Ising star of seven spins with a uniform cavity mode

With Pauli matrices X, Y, Z, and no cut-off on the quanta, whose energy is the unit,
H = h + a†a + gV(a + a†), g = 0.3,
h = 0.5(X₁ + X₂ + X₃ + X₄ + X₅ + X₆ + X₇) − 0.5(Z₁Z₂ + Z₁Z₃ + Z₁Z₄ + Z₁Z₅ + Z₁Z₆ + Z₁Z₇),
V = X₁ + X₂ + X₃ + X₄ + X₅ + X₆ + X₇.
Enclose the lowest energy E.

Bounds are rounded outwards (lower ones down, upper ones up). Gaps come from the printed numbers.

h has the lowest level −4.374. With |A|² = A†A, dropping |a + gV|² leaves h − 0.09V² ≥ −8.187, where
V² = 7 + 2(X₁X₂ + X₁X₃ + X₁X₄ + X₁X₅ + X₁X₆ + X₁X₇ + X₂X₃ + X₂X₄ + X₂X₅ + X₂X₆ + X₂X₇ + X₃X₄ + X₃X₅ + X₃X₆ + X₃X₇ + X₄X₅ + X₄X₆ + X₄X₇ + X₅X₆ + X₅X₇ + X₆X₇).
The bound ignores the commutators
C = [h, V] = −i(Y₁Z₂ + Z₁Y₂ + Y₁Z₃ + Z₁Y₃ + Y₁Z₄ + Z₁Y₄ + Y₁Z₅ + Z₁Y₅ + Y₁Z₆ + Z₁Y₆ + Y₁Z₇ + Z₁Y₇),
D = [V, C] = −4(Y₁Y₂ − Z₁Z₂ + Y₁Y₃ − Z₁Z₃ + Y₁Y₄ − Z₁Z₄ + Y₁Y₅ − Z₁Z₅ + Y₁Y₆ − Z₁Z₆ + Y₁Y₇ − Z₁Z₇),
C†C = 12 + 2(X₁X₂ + X₁X₃ + X₁X₄ + X₁X₅ + X₁X₆ + X₁X₇ + Y₂Y₃ + Z₂Z₃ + Y₂Y₄ + Z₂Z₄ + Y₂Y₅ + Z₂Z₅ + Y₂Y₆ + Z₂Z₆ + Y₂Y₇ + Z₂Z₇ + Y₃Y₄ + Z₃Z₄ + Y₃Y₅ + Z₃Z₅ + Y₃Y₆ + Z₃Z₆ + Y₃Y₇ + Z₃Z₇ + Y₄Y₅ + Z₄Z₅ + Y₄Y₆ + Z₄Z₆ + Y₄Y₇ + Z₄Z₇ + Y₅Y₆ + Z₅Z₆ + Y₅Y₇ + Z₅Z₇ + Y₆Y₇ + Z₆Z₇).

Eigenstates have ⟨[H, Va]⟩ = ⟨(C − V)a − gV²⟩ = 0. Adding cg times this and its adjoint turns the square into |a + g(1 − c)V − gcC|², and leaves h − g²[(1 + c²)V² − c(1 − c)D + c²C†C]. Its lowest level, a lower bound on E for any c, is at least −8.175 at c = 0.02, −8.171 at 0.03, −8.168 at 0.05, −8.187 at 0.1 and −8.243 at 0.15 (near the best of eleven values tried, 60 ms in all). For c = 0.05 the operator is
h − 0.090225V² + 0.004275D − 0.000225C†C.

The adiabatic bound works with the coordinate q = (a + a†)/2 instead. The zero-point energy of an oscillator of frequency κ gives a†a ≥ (1 − κ²)q² − (1 − κ)/2, and what is left can be minimized at each q. The lowest level of h + 0.6qV is concave in q, so it lies above its chords, and its slope is at most 4.2 in size. At q = −2.8, −2.4, …, 2.8 it is at least −8.592, −7.006, −5.495, −4.177, −3.288, −3.003, −3.398, −4.374, −5.738, −7.267, −8.86, −10.485, −12.126, −13.777, −15.435. With κ = 0.05 the worst piece is −3.871 − 4.1275q + 0.9975q² − 0.475, at q ≈ 2.069, so E ≥ −8.616. A finer and wider grid gives −8.615 at κ = 0.05, and a coherent state at q = 2.1 gives E ≤ −8.127.

Ritz gives −5.679 with 1 quantum, −6.508 with 2, −7.439 with 4, −8.054 with 8 and −8.135608 with 16. From below, E ≥ x if every 128×128 pivot Fₙ = h + n − x − (n + 1)g²VFₙ₊₁⁻¹V is positive, where a completed square shows Fₙ ≥ n/2 for large n. With that and Ritz at 37 quanta, E is in [−8.1356357, −8.1356356] (0.6 s). Relative to the shift from h's level (≈ 3.76) the gaps are 1.4% (square), 0.86% (commutator) and 13% (adiabatic).

uncertified means | h | V² | D | C†C
lowest level at c = 0 | −3.97 | 46.90 | 8.43 | 24.10
at c = 0.05 | −3.94 | 47.15 | 7.94 | 24.09
Ritz state, with ⟨a†a⟩ ≈ 4.2 | −3.89 | 47.55 | 7.02 | 24.05

As g varies, with the lower bounds on the left:
g | square | commutator (c) | adiabatic (κ) | E | coherent state
0.075 | −4.555 | −4.549 (0.1) | −4.827 (0.6) | [−4.539, −4.538] | −4.528
0.15 | −5.178 | −5.162 (0.1) | −5.548 (0.25) | [−5.133, −5.132] | −5.113
0.225 | −6.377 | −6.359 (0.05) | −6.782 (0.1) | [−6.321, −6.320] | −6.308
0.3 | −8.187 | −8.168 (0.05) | −8.615 (0.05) | [−8.136, −8.135] | −8.127
0.45 | −13.573 | −13.560 (0.03) | −14.036 (0.05) | [−13.538, −13.537] | −13.535
0.6 | −21.232 | −21.223 (0.02) | −21.708 (0) | [−21.209, −21.208] | −21.204